Closed-form bounds for a C₂₄H₁₆ hydrocarbon with five hexagons in the Hubbard model

The molecule is C₂₄H₁₆, with the SMILES C=C1C=CC2=C3C1=CC1=CC=CC=C1C3=CC=C2C1=CC=CC=C1. Its 24 carbons, numbered in that order, have one π orbital each, and the 28 bonds are 1–2–…–24, 2–7, 5–18, 6–15, 9–14 and 19–24. The Hamiltonian is H = −t Σ hᵢⱼ + U Σ nᵢ↑nᵢ↓, where hᵢⱼ = Σσ (c†ᵢσ cⱼσ + h.c.) hops along a bond. Here t = 1 and U = 4, so energies are in units of t.

We bracket E₀, the lowest energy of this finite lattice model with 24 π electrons, from the bond graph and its spectrum. Working figures are rounded, while bounds come from interval arithmetic.

Bounds are rounded outwards (lower ones down, upper ones up), and working figures to the nearest. Gaps and percentages come from the printed bounds, and a percentage after “at least” is rounded down.

The graph is bipartite, with the 12 atoms 1, 3, 5, 7, 9, 11, 13, 15, 17, 19, 21 and 23 on one sublattice and 12 on the other, so by Lieb's theorem the ground state has spin 0. Its adjacency matrix A has no zero eigenvalues, and the eigenvalues are ±x, where y = x² solves y¹² − 28y¹¹ + 337y¹⁰ − … + 100 = 0. So x = 2.56860, 2.22319, 2.04299, 1.82077, 1.52932, 1.32597, 1.17441, 1 (three times), 0.62904 and 0.31425. Dropping the repulsion gives E₀ ≥ −2Σx ≥ −33.258.

At half filling the repulsion equals 2Σ(nᵢ − 1)². Give each atom all of its repulsion and half of each hop. Its d neighbours act as one orbital with hopping √d/2, so that star's lowest energy is 1 − √(1 + d). With one of degree 1, 14 of degree 2 and nine of degree 3, E₀ ≥ −0.4143 − 14×0.7321 − 9×1.0000 = −19.6637.

Langer and Mattis's bound splits H − 24 by spin, into two copies of Tσ + Σsᵢ(nᵢσ − ½), where Tσ is one spin's hopping and sᵢ = 2nᵢ,−σ − 1 = ±1 is conserved. With s the diagonal matrix of those signs, each is at least −½tr√(A² + 1 − (As + sA)). Changing sign on one sublattice reverses only the last term, so by concavity it can be dropped:
E₀ ≥ 24 − tr√(A² + 1) ≈ 24 − 2(2.7564 + 2.4377 + 2.2746 + 2.0773 + 1.8272 + 1.6608 + 1.5425 + 3×1.4142 + 1.1814 + 1.0482) = −18.0974, and the certified bound is E₀ ≥ −18.098.

Counting closed walks avoids the eigenvalues. From tr A² = 56, Jensen's inequality gives E₀ ≥ 24 − 24√(7/3 + 1) ≥ −19.818. The graph has 28 bonds, 41 two-bond paths, 61 three-bond paths, nine three-armed stars and five 6-cycles, so tr A⁴ = 2×28 + 4×41 = 220 and tr A⁶ = 2×28 + 12×41 + 6×61 + 12×9 + 12×5 = 1082. The Gauss rule with these moments of y = x² has nodes at the roots of 134y² − 853y + 762, 1.0748 and 5.2909, with weights 16.8358 and 7.1642. It can only overestimate √(y + 1), whose fourth derivative is negative, so E₀ ≥ −18.220, which recovers 93% of the 1.720 that Jensen lost.

For upper bounds, let the two spins fill the negative levels of −A with opposite staggered potentials ±Δ. At Δ = 1.5, with ω = √(x² + Δ²), each eigenvalue ±x contributes −x²/ω to the hopping energy and Δ/ω to the total staggered moment.

x | eigenvalues | ω | x²/ω | Δ/ω
2.56860 | 2 | 2.97451 | 2.21808 | 0.50428
2.22319 | 2 | 2.68190 | 1.84294 | 0.55930
2.04299 | 2 | 2.53452 | 1.64678 | 0.59183
1.82077 | 2 | 2.35907 | 1.40530 | 0.63584
1.52932 | 2 | 2.14215 | 1.09181 | 0.70023
1.32597 | 2 | 2.00205 | 0.87820 | 0.74923
1.17441 | 2 | 1.90506 | 0.72399 | 0.78738
1.00000 | 6 | 1.80278 | 0.55470 | 0.83205
0.62904 | 2 | 1.62656 | 0.24327 | 0.92219
0.31425 | 2 | 1.53256 | 0.06444 | 0.97875

The hopping energy is −23.55782, and the moment per atom is m = 0.743765. Each atom's double occupancy is (1 − mᵢ²)/4, and uneven moments only lower the total, so this spin-density wave's repulsion is at most 24(1 − m²) ≈ 10.72353, and E₀ ≤ −12.834. A self-consistent unrestricted determinant reaches −12.887, with |n↑ − n↓| = 0.88 (1), 0.77 (3, 4, 8, 10), 0.76 (11, 12, 13, 16, 17, 20, 21, 22, 23, 24), 0.68 (5, 7, 14, 15, 18, 19) and 0.67 (2, 6, 9) on the atoms in brackets.

A product of singlets puts the six-electron ground state on the hexagons {5, 6, 15, 16, 17, 18}, {9, 10, 11, 12, 13, 14} and {19, 20, 21, 22, 23, 24} (at most −3.6687 each) and the two-electron one on 1–2, 3–4 and 7–8 (2 − √8 = −0.8284 each). The other seven bonds average to zero, so E₀ ≤ −13.491.

With the product of singlets, −18.098 ≤ E₀ ≤ −13.491, a gap of 34% of that state's binding energy from separate atoms. A matrix-product state of bond dimension 200 reaches −15.669, so at least 47% of that gap is on the upper side. Redoing the closed-form constructions at other U, with Δ retuned (to 0, the free determinant, for U ≤ 2), gives:

U | E₀ ≥ | ≤ spin-density wave | ≤ product of singlets | gap to the best of these
0.5 | −30.441 | −30.257 | −27.122 | 0.61%
1 | −27.969 | −27.257 | −24.487 | 2.6%
2 | −23.876 | −21.257 | −19.936 | 12%
8 | −11.751 | −6.834 | −7.560 | 55%
16 | −6.626 | −3.478 | −3.919 | 69%